Certifying the spin gap of the cation of 6-vinylfulvene in the Pariser–Parr–Pople model

The neutral parent is C₈H₈, with the SMILES C=CC=C1C=CC=C1. Its eight carbons, numbered in that order, have one π orbital each, and the eight bonds are 1–2–…–8 and 4–8. The Hamiltonian is H = −Σ tᵢⱼhᵢⱼ + U Σ nᵢ↑nᵢ↓ + Σ Vᵢⱼ(nᵢ − 1)(nⱼ − 1), where hᵢⱼ = Σσ (c†ᵢσ cⱼσ + h.c.) hops along a bond. The hopping tᵢⱼ is 2.2 eV on 2–3, 4–5, 4–8 and 6–7, and 2.6 eV on the other bonds, with U = 11.26 eV. The geometry is idealized as flat, with bonds of 1.4 Å, regular rings, radial bonds from the rings and 120° angles in the chains; 1–2–3–4 and 2–3–4–8 are trans. The last sum has each pair of atoms once. At r Å apart, Vᵢⱼ is Ohno's form U/√(1 + (Ur/14.4)²) rounded to 0.01 eV, which at the shortest distances gives 7.59 eV at 1.40 Å, 5.54 eV at 2.265 Å and 5.25 eV at 2.425 Å.

For seven π electrons in this finite lattice model, E(S) is the lowest energy with total spin S. Which spin lies lowest, and by how much?

Bounds are rounded outwards (lower ones down, upper ones up). Gaps and percentages come from the rounded numbers.

The Hückel levels are −5.143, −3.560, −1.875, −1.723, 0.628, 3.049, 3.923 and 4.701 eV, so seven free electrons leave an open shell, with one in the orbital at −1.723 eV. Atom by atom, the frontier orbital is (0, 0, 0, 0, 0.59, 0.39, −0.39, −0.59) at −1.723 eV.

S | multiplets | free electrons | E(S) ≤ (numerical eigenvector)
1/2 | 2,352 | −22.88 | −18.666
3/2 | 1,344 | −20.38 | −16.591
5/2 | 216 | −13.77 | −11.581
7/2 | 8 | −4.70 | −4.701

The trial states suggest Δ = E(3/2) − E(1/2) ≈ 2.075 eV, but a positive lower bound on Δ needs a lower bound on E(3/2) above −18.666 eV. We minimize ⟨H⟩ over moments for which ⟨A†B⟩ is a positive semidefinite matrix, and verify the dual solution in interval arithmetic. The sector enters as ⟨A†Z⟩ = 0 for Z = Σnᵢ − 7 and the total Sᶻ − S and S⁺, which annihilate a multiplet's top state. Rung 0 draws A and B from 1, cᵢσ, nᵢ, nᵢ↑nᵢ↓, cᵢ↑cᵢ↓ and the spins Sᵢ, and each later rung adds a family, all together with adjoints, spin-rotated images and i ↔ j.

rung | added | moments | seconds | E(1/2) ≥ | E(3/2) ≥ | Δ ≥ | Δ ≤
0 | – | 388 and 388 | 0.5 | −24.300 | −21.891 | −3.225 | 7.709
1 | nᵢ↓cᵢ↑ on the 8 atoms | 556 and 556 | 0.8 | −21.783 | −19.538 | −0.872 | 5.192
2 | c†ᵢσ cⱼσ′ and cᵢσ cⱼσ′ on the 8 bonds | 1450 and 1450 | 8.7 | −20.100 | −17.469 | 1.197 | 3.509
3 | Sᶻᵢcⱼ↑ + S⁻ᵢcⱼ↓ on the 8 bonds | 1986 and 1986 | 11 | −19.744 | −17.319 | 1.347 | 3.153
4 | nᵢcⱼ↑ on the 8 bonds | 2862 and 2862 | 29 | −19.414 | −17.020 | 1.646 | 2.823
5 | c†ⱼ↓cᵢ↑cᵢ↓ on the 8 bonds | 4024 and 4024 | 70 | −19.268 | −16.942 | 1.724 | 2.677

Rung 2 is the first to prove Δ > 0, and the last bracket is 46% as wide as the expected gap. For the other spins, rung 0 without the condition on S⁺ gives E(S) ≥ −15.287 eV for all S ≥ 5/2. So the ground state is a doublet, and these bounds put every other spin at least 1.724 eV higher. Here the sectors are small enough for verified Cholesky factorizations of H − E. With the numerical eigenvectors they give −18.6669 ≤ E(1/2) ≤ −18.6668 eV and −16.5913 ≤ E(3/2) ≤ −16.5912 eV, so 2.0755 ≤ Δ ≤ 2.0757 eV. The differences of each rung's two lower bounds, 2.245, 2.631, 2.425, 2.394 and 2.326 eV from rung 1 on, are only estimates. At rung 3, a rotation-invariant mixture with only ⟨S²⟩ ≥ 15/4 has 897 moments and gives E(3/2) ≥ −19.620 eV, a loss of 2.301 eV. Keeping Sᶻ = 3/2 but dropping the condition on S⁺ gives −17.322 eV, a loss of 0.003 eV.

Some uncertified moments at rung 5, beside the trial states', are:

moment | S = 1/2, optimum | S = 1/2, trial | S = 3/2, optimum | S = 3/2, trial
⟨Sᶻ₁⟩ | 0.051 | −0.008 | 0.288 | 0.290
⟨Sᶻ₂⟩ | 0.008 | 0.001 | 0.076 | 0.045
⟨Sᶻ₃⟩ | 0.030 | −0.007 | 0.185 | 0.194
⟨Sᶻ₄⟩ | 0.033 | −0.009 | 0.135 | 0.139
⟨Sᶻ₅⟩ | 0.126 | 0.206 | 0.232 | 0.237
⟨Sᶻ₆⟩ | 0.063 | 0.056 | 0.173 | 0.173
⟨Sᶻ₇⟩ | 0.065 | 0.053 | 0.180 | 0.180
⟨Sᶻ₈⟩ | 0.123 | 0.208 | 0.232 | 0.241
⟨h₁₂⟩ | 1.537 | 1.682 | 1.110 | 1.167
⟨h₂₃⟩ | 1.009 | 0.860 | 1.166 | 1.208
⟨h₃₄⟩ | 1.252 | 1.407 | 0.961 | 0.931
⟨h₄₅⟩ | 0.853 | 0.816 | 0.890 | 0.890
⟨h₄₈⟩ | 0.861 | 0.805 | 0.897 | 0.891
⟨h₅₆⟩ | 1.218 | 1.110 | 0.993 | 0.999
⟨h₆₇⟩ | 1.040 | 1.262 | 1.070 | 1.097
⟨h₇₈⟩ | 1.215 | 1.114 | 0.978 | 0.975
electrons per orbital at −5.143 | 1.982 | 1.973 | 1.961 | 1.961
electrons per orbital at −3.560 | 1.949 | 1.956 | 1.866 | 1.924
electrons per orbital at −1.875 | 1.572 | 1.910 | 1.060 | 1.028
electrons per orbital at −1.723 | 1.253 | 0.997 | 1.035 | 1.007
electrons per orbital at 0.628 | 0.166 | 0.077 | 0.919 | 0.964